Anharmonic zero-point energy of singlet FSnCl

In dimensionless normal coordinates q ∈ ℝ³, without rotational and Coriolis terms, model singlet FSnCl by H = Σωᵢ(pᵢ² + qᵢ²)/2 + V₃ + V₄ + 0.004Σqᵢ⁶, with pᵢ = −i∂ᵢ. In cm⁻¹, ω₁ = 575 (Sn–F stretch), ω₂ = 340 (Sn–Cl stretch) and ω₃ = 150 (bend), and

V₃ = −30q₁³ + 4.7q₁²q₂ − 8.2q₁q₂q₃ + 17q₁q₃² − 14q₂³ − 3q₂²q₃ − 3.6q₃³,
V₄ = 2.1q₁⁴ − 0.071q₁²q₂² − 3.8q₁²q₃² + 0.78q₂⁴ − 0.15q₂²q₃² + 0.81q₃⁴.

These are the leading terms, rounded, of a fit to B3LYP/def2-TZVPP gradients, and the sextic wall is added by hand. Bound the lowest eigenvalue E. All claims are about this model, not about experiment.

Bounds, including any figure marked "at least", are rounded outwards (lower ones down, upper ones up), and the threshold for t is rounded up. Widths and percentages come from the printed numbers.

The wall is needed. Without it, the potential along q = t(1, 0, 1) is 362.5t² − 16.6t³ − 0.89t⁴, negative beyond t = 13.0, so a wave packet moved out there has arbitrarily low energy.

The harmonic ground state has energy 532.5, plus ¾(2.1 + 0.78 + 0.81) + ¼(−0.071 − 3.8 − 0.15) = 1.76225 from V₄ and 0.0225 from the wall. So E ≤ 534.28475. At second order, V₃'s mean slopes lower this by 36.5²/1150 + 18.65²/680 + 6.9²/300 = 1.829, and its three-quantum states by 0.654 (0.391 from q₁³). The result, 531.802, is no bound.

For polynomials Wᵢ(q), ‖(∂ᵢ + Wᵢ)ψ‖² ≥ 0 says that pᵢ² ≥ ∂ᵢWᵢ − Wᵢ². So E ≥ L if the potential plus Σωᵢ(∂ᵢWᵢ − Wᵢ²)/2 − L is a sum of squares. A semidefinite program finds W and a Gram matrix of size 20, which are then made exact and checked. The slack is the distance from L to the best upper bound, 531.837, relative to the 2.45 by which the harmonic state lies above that.

terms in Wᵢ | coefficients | L | slack | time
linear | 12 | 400.5 | 5360% | 100 ms
linear, and qᵢ², qᵢ³ | 18 | 509.6 | 908% | 100 ms
any quadratic (without qᵢ³) | 30 | 508.4 | 957% | 200 ms
cubic in qᵢ and one other mode | 48 | 528.7 | 128% | 200 ms
any cubic | 60 | 531.66 | 7.2% | 200 ms

Ritz's method gives E ≤ 532.472 with up to 2 quanta (10 states), 531.839 with up to 4 quanta (35 states) and 531.837 with up to 6 quanta (84 states). Up to 14 quanta change none of these digits.

The last certificate's largest terms are

W₁ ≈ q₁ − 0.052q₁² − 0.047 + 0.02q₃² − 0.007q₂q₃
W₂ ≈ q₂ − 0.041q₂² − 0.038 − 0.009q₁q₃ + 0.007q₁²
W₃ ≈ 1.003q₃ + 0.037q₁q₃ − 0.033 − 0.023q₃² − 0.01q₁²q₃

To first order, −30q₁³ calls for 3·(−30)/1725 = −0.052 as the coefficient of q₁² in W₁; the optimum has −0.052. The dual program is a relaxation: it minimizes the energy over moments of q that obey just these inequalities. The next table gives the fall in L when one Wᵢ alone is kept linear, and uncertified moments for linear W / cubic W / the best Ritz state.

mode | loss | ⟨q⟩ | ⟨q²⟩ | ⟨q⁴⟩
1 (575) | 57 | 0.023 / 0.063 / 0.063 | 0.697 / 0.508 / 0.508 | 70.17 / 0.58 / 0.78
2 (340) | 28 | 0.025 / 0.055 / 0.055 | 0.616 / 0.505 / 0.505 | 26.09 / 0.71 / 0.77
3 (150) | 2.8 | 0.021 / 0.045 / 0.045 | 0.711 / 0.501 / 0.500 | 61.32 / 0.74 / 0.75

Of the first row's slack, the second row (one-mode terms) removes 83%, and the fourth (those and pairs of modes) 98%. For this model of singlet FSnCl, 531.66 ≤ E ≤ 531.837, a width of 0.033% of E. The harmonic value 532.5 is too high by at least 0.66, and the second-order one is not excluded. With the wall raised from 0.004, the same methods give [531.78, 531.89] (width 0.11) at 0.012 and [531.91, 532.05] (width 0.14) at 0.04.

Gaps and ratios use the printed bounds unless stated. Intermediate decimals and uncertified values are each rounded from full precision. The final lower bound is the row 'any cubic', and needs its whole certificate, not just the terms printed.